Weighted Anderson clusters for a spin-½ Heisenberg strip with three sites, two triangles and one square per cell

Each cell n ∈ ℤ has spins aₙ, bₙ and cₙ of length ½ (ħ = 1), and

H = Σₙ [aₙ·bₙ + aₙ·cₙ + bₙ·aₙ₊₁ + cₙ·aₙ₊₁ + bₙ·bₙ₊₁ + cₙ·cₙ₊₁].

Bound the ground-state energy per cell, e, by sharing each coupling among its copies in a finite cluster, equally and then optimally.

Gaps come from the printed, rounded bounds.

If the translates of K add up to H, then e is at least K's lowest level. All bounds are verified and rounded outwards. On the consecutive sites b₁, c₁, a₂, b₂, c₂ (written b₁…c₂), equal shares give

K = a₂·b₂ + a₂·c₂ + b₁·a₂ + c₁·a₂ + b₁·b₂ + c₁·c₂.

The sectors of K begin at −1.5 for total spin ½ (5 multiplets), −1 for 3/2 (4) and 1.5 for 5/2 (1). So e ≥ −1.5.

On b₁…c₃, equal shares give

K = (1/2) (a₂·b₂ + a₃·b₃ + a₂·c₂ + a₃·c₃ + b₁·a₂ + b₂·a₃ + c₁·a₂ + c₂·a₃ + b₁·b₂ + b₂·b₃ + c₁·c₂ + c₂·c₃).

The sectors of K begin at −1.5 for total spin 0 (14 multiplets), −1.354 for 1 (28), −1.076 for 2 (20), 0 for 3 (7) and 1.5 for 4 (1). So e ≥ −1.5.

On average the two lowest multiplets have ⟨a₂·b₂⟩ = −0.01 and ⟨a₃·b₃⟩ = −0.37; ⟨a₂·c₂⟩ = −0.01 and ⟨a₃·c₃⟩ = −0.37; ⟨b₁·a₂⟩ = −0.37 and ⟨b₂·a₃⟩ = −0.01; ⟨c₁·a₂⟩ = −0.37 and ⟨c₂·a₃⟩ = −0.01. To first order, moving part of a positive coupling to a copy with a higher mean raises the mean level. Optimizing and rounding gives

K = 0.6 a₂·b₂ + 0.4 a₃·b₃ + 0.6 a₂·c₂ + 0.4 a₃·c₃ + 0.4 b₁·a₂ + 0.6 b₂·a₃ + 0.4 c₁·a₂ + 0.6 c₂·a₃ + 0.5 b₁·b₂ + 0.5 b₂·b₃ + 0.5 c₁·c₂ + 0.5 c₂·c₃.

The sectors of K begin at −1.432 for total spin 0, −1.410 for 1, −1.293 for 2, −0.157 for 3 and 1.5 for 4. So e ≥ −1.432. This cluster's −1.427 in the table below uses the shares before rounding.

Matrix-product states of bond dimension χ give e ≤ −1.146 (χ = 2), −1.287 (χ = 4), −1.317 (χ = 8), −1.326 (χ = 16), −1.331 (χ = 32) and −1.332 (χ = 48). For 12 of the 26 clusters tried, picked by their results, the table has the lower bound with equal shares, that level's total spin, and the bound with optimized shares. A gap is the distance to −1.332 as a fraction of |e| ≈ 1.332.

cluster | spins | states | equal shares | total spin | gap | optimized | gap | time
b₁…c₂ | 5 | 32 | −1.5 | degenerate | 13% | −1.5 | 13% | 0.02 s
a₁…c₂ | 6 | 64 | −1.888 | 1 | 42% | −1.5 | 13% | 0.03 s
b₁…b₃ | 7 | 128 | −1.680 | ½ | 26% | −1.5 | 13% | 0.05 s
b₁…c₃ | 8 | 256 | −1.5 | degenerate | 13% | −1.427 | 7.1% | 0.06 s
a₁…c₃ | 9 | 512 | −1.704 | ½ | 28% | −1.419 | 6.5% | 0.1 s
b₁…b₄ | 10 | 1024 | −1.571 | 0 | 18% | −1.405 | 5.5% | 0.3 s
a₁…b₄ | 11 | 2048 | −1.655 | ½ | 24% | −1.404 | 5.4% | 0.6 s
b₁…c₄ | 11 | 2048 | −1.435 | ½ | 7.7% | −1.383 | 3.8% | 0.3 s
c₁…a₅ | 11 | 2048 | −1.655 | ½ | 24% | −1.404 | 5.4% | 0.6 s
a₁…c₄ | 12 | 4096 | −1.575 | 0 | 18% | −1.383 | 3.8% | 2 s
c₁…c₅ | 13 | 8192 | −1.486 | ½ | 12% | −1.376 | 3.3% | 2 s
b₁…c₅ | 14 | 16384 | −1.428 | 0 | 7.2% | −1.364 | 2.4% | 5 s

So −1.364 ≤ e ≤ −1.332. The lower bound comes from the row b₁…c₅, by a separate certificate that is not printed. Optimized, b₁…c₃ already beats the −1.428 of 14 spins with equal shares.

On b₁…c₅, the rounded shares below, listed from left to right, prove e ≥ −1.366. This cluster's −1.364 in the table above uses the shares before rounding. At the optimum, some state of the lowest level gives all copies of a term one mean. The means are uncertified.

term | copies' means at equal shares | new shares | common mean at the optimum | trial state
aₙ·bₙ | 0.01, −0.17, −0.28, −0.41 | 0.17, 0.38, 0.34, 0.11 | −0.224 | −0.331
aₙ·cₙ | 0.01, −0.17, −0.28, −0.41 | 0.17, 0.38, 0.34, 0.11 | −0.224 | −0.137
bₙ·aₙ₊₁ | −0.41, −0.28, −0.17, 0.01 | 0.11, 0.34, 0.38, 0.17 | −0.224 | −0.137
cₙ·aₙ₊₁ | −0.41, −0.28, −0.17, 0.01 | 0.11, 0.34, 0.38, 0.17 | −0.224 | −0.331
bₙ·bₙ₊₁ | −0.34, −0.23, −0.23, −0.34 | 0.14, 0.36, 0.36, 0.14 | −0.233 | −0.198
cₙ·cₙ₊₁ | −0.34, −0.23, −0.23, −0.34 | 0.14, 0.36, 0.36, 0.14 | −0.233 | −0.198

Periodic rings have the uncertified energies per cell −1.3264 for 3 cells (above [−1.364, −1.332]), −1.3612 for 4 (inside) and −1.3155 for 5 (above).